Sharing the kinetic energy among the terms of the potential −0.25/r − 4/√r + r^(3/2)

In the continuum in three dimensions, H = −∇² + V(r) (ħ = 1, mass ½), with V(r) = −0.25/r − 4/√r + r^(3/2). Bound the lowest level E for ℓ = 0, ℓ = 2 and ℓ = 4 by splitting H into three one-term problems. Errors, in brackets, are relative to the kinetic energy.

Bounds are rounded outwards (lower ones down, upper ones up), and the scaled levels ε are rounded down. Errors come from the printed numbers.

Give each term a share x of T = −∇². The lowest level of a sum is at least the sum of the lowest levels, which by scaling are 0.0625ε/x for −0.25/r, 4^(4/3) ε/x^(1/3) for −4/√r and x^(3/7) ε for r^(3/2). Each ε is the level for coefficients of unit size. It depends on λ, where the centrifugal term is (λ² − ¼)/r². For −1/r, ε = −1/(1 + 2λ)². Validated node counts bound ε from below in the other cases. The best shares make ⟨T⟩ equal in the pieces' own ground states. Next, λ²/r² can have its own shares y, so that a piece's kinetic part is proportional to x(−d²/dr² − 1/(4r²)) + yλ²/r², and its own λ is λ√(y/x). The best y make the pieces agree on ⟨1/r²⟩ too. Moments are uncertified, as is a piece's slack, which is its energy in the true state minus its lowest level. Errors are measured from the middle of the true level's interval.

For ℓ = 0, λ = 0.5, and the true level has −1.773187 < E < −1.773186, ⟨T⟩ ≈ 2.07 and ⟨1/r²⟩ ≈ 3.39. With ε = −0.25, −0.438042 and 2.70809, equal shares give −0.047 − 4.011 + 1.691, or E ≥ −2.37 (29%), and ⟨T⟩ ≈ 0.141, 4.01 and 2.17. Shares 0.087, 0.548 and 0.365 give −0.1796 − 3.3989 + 1.7582, or E ≥ −1.821 (2.3%), with ⟨T⟩ ≈ 2.06, 2.07 and 2.06, and ⟨1/r²⟩ ≈ 4.13, 3.67 and 2.85. With both kinds of share:
term | x | y | own λ | ε | level | ⟨1/r²⟩ | share of slack
−0.25/r | 0.06 | 0.122 | 0.71297 | −0.169917 | −0.1770 | 3.41 | 14%
−4/√r | 0.49 | 0.626 | 0.56514 | −0.421941 | −3.3983 | 3.43 | 37%
r^(3/2) | 0.45 | 0.252 | 0.37417 | 2.50499 | 1.7790 | 3.43 | 49%
This sums to E ≥ −1.797 (1.2%), so y removes 50% of the error. The radial function exp(−½(r/b)²) has ⟨H⟩ ≈ 1.5/b² − 0.282095/b − 4.09106/√b + 1.27846b^(3/2). At b = 0.859 that is 2.0328 − 0.3284 − 4.4141 + 1.0178, so E ≤ −1.691 (4.0%). The radial function exp(−½(r/b)^1.5) has ⟨H⟩ ≈ 0.84632371/b² − 0.22324488/b − 3.61098117/√b + 2b^(3/2). At b = 0.639 that is 2.07269210 − 0.34936601 − 4.51725695 + 1.02160094, so E ≤ −1.77232 (0.042%).

For ℓ = 2, λ = 2.5, and the true level has 2.6901292 < E < 2.6901293, ⟨T⟩ ≈ 2.94 and ⟨1/r²⟩ ≈ 0.351. With ε = −1/36, −0.221506 and 5.70515, equal shares give −0.0052 − 2.0285 + 3.5628, or E ≥ 1.52 (40%), and ⟨T⟩ ≈ 0.0156, 2.03 and 4.58. Shares 0.0243, 0.252 and 0.7237 give −0.0714 − 2.2267 + 4.9668, or E ≥ 2.668 (0.75%), with ⟨T⟩ ≈ 2.94, 2.95 and 2.94, and ⟨1/r²⟩ ≈ 0.392, 0.378 and 0.342. With both kinds of share:
term | x | y | own λ | ε | level | ⟨1/r²⟩
−0.25/r | 0.0099 | 0.0286 | 4.2492 | −0.0110842 | −0.06998 | 0.350
−4/√r | 0.15 | 0.286 | 3.4521 | −0.185448 | −2.21618 | 0.351
r^(3/2) | 0.8401 | 0.6854 | 2.2581 | 5.35959 | 4.97396 | 0.351
This sums to E ≥ 2.6878 (0.079%), so y removes 89% of the error. The radial function r² exp(−½(r/b)^1.7) has ⟨H⟩ ≈ 2.27806084/b² − 0.1231671/b − 2.77153067/√b + 3.4437914b^(3/2). At b = 0.88 that is 2.9417108 − 0.1399626 − 2.9544616 + 2.8428952, so E ≤ 2.690182 (0.0018%).

For ℓ = 4, λ = 4.5, and the true level has 5.893286 < E < 5.893287, ⟨T⟩ ≈ 4.02 and ⟨1/r²⟩ ≈ 0.166. With ε = −0.01, −0.159171 and 8.45069, equal shares give −0.002 − 1.458 + 5.277, or E ≥ 3.81 (52%), and ⟨T⟩ ≈ 0.00562, 1.46 and 6.79. Shares 0.0125, 0.156 and 0.8315 give −0.0500 − 1.8775 + 7.8081, or E ≥ 5.880 (0.33%), with ⟨T⟩ ≈ 4.00, 4.01 and 4.02, and ⟨1/r²⟩ ≈ 0.178, 0.174 and 0.164. With both kinds of share:
term | x | y | own λ | ε | level | ⟨1/r²⟩
−0.25/r | 0.0044 | 0.0138 | 7.9694 | −0.00348526 | −0.049507 | 0.167
−4/√r | 0.081 | 0.17 | 6.5192 | −0.127508 | −1.871210 | 0.166
r^(3/2) | 0.9146 | 0.8162 | 4.2510 | 8.11801 | 7.813298 | 0.166
This sums to E ≥ 5.89258 (0.018%), so y removes 95% of the error. The radial function r⁴ exp(−½(r/b)^1.8) has ⟨H⟩ ≈ 4.016287/b² − 0.0985845/b − 2.493793/√b + 4.4694843b^(3/2). At b = 0.999 that is 4.024332 − 0.098683 − 2.495041 + 4.462782, so E ≤ 5.89339 (0.0026%).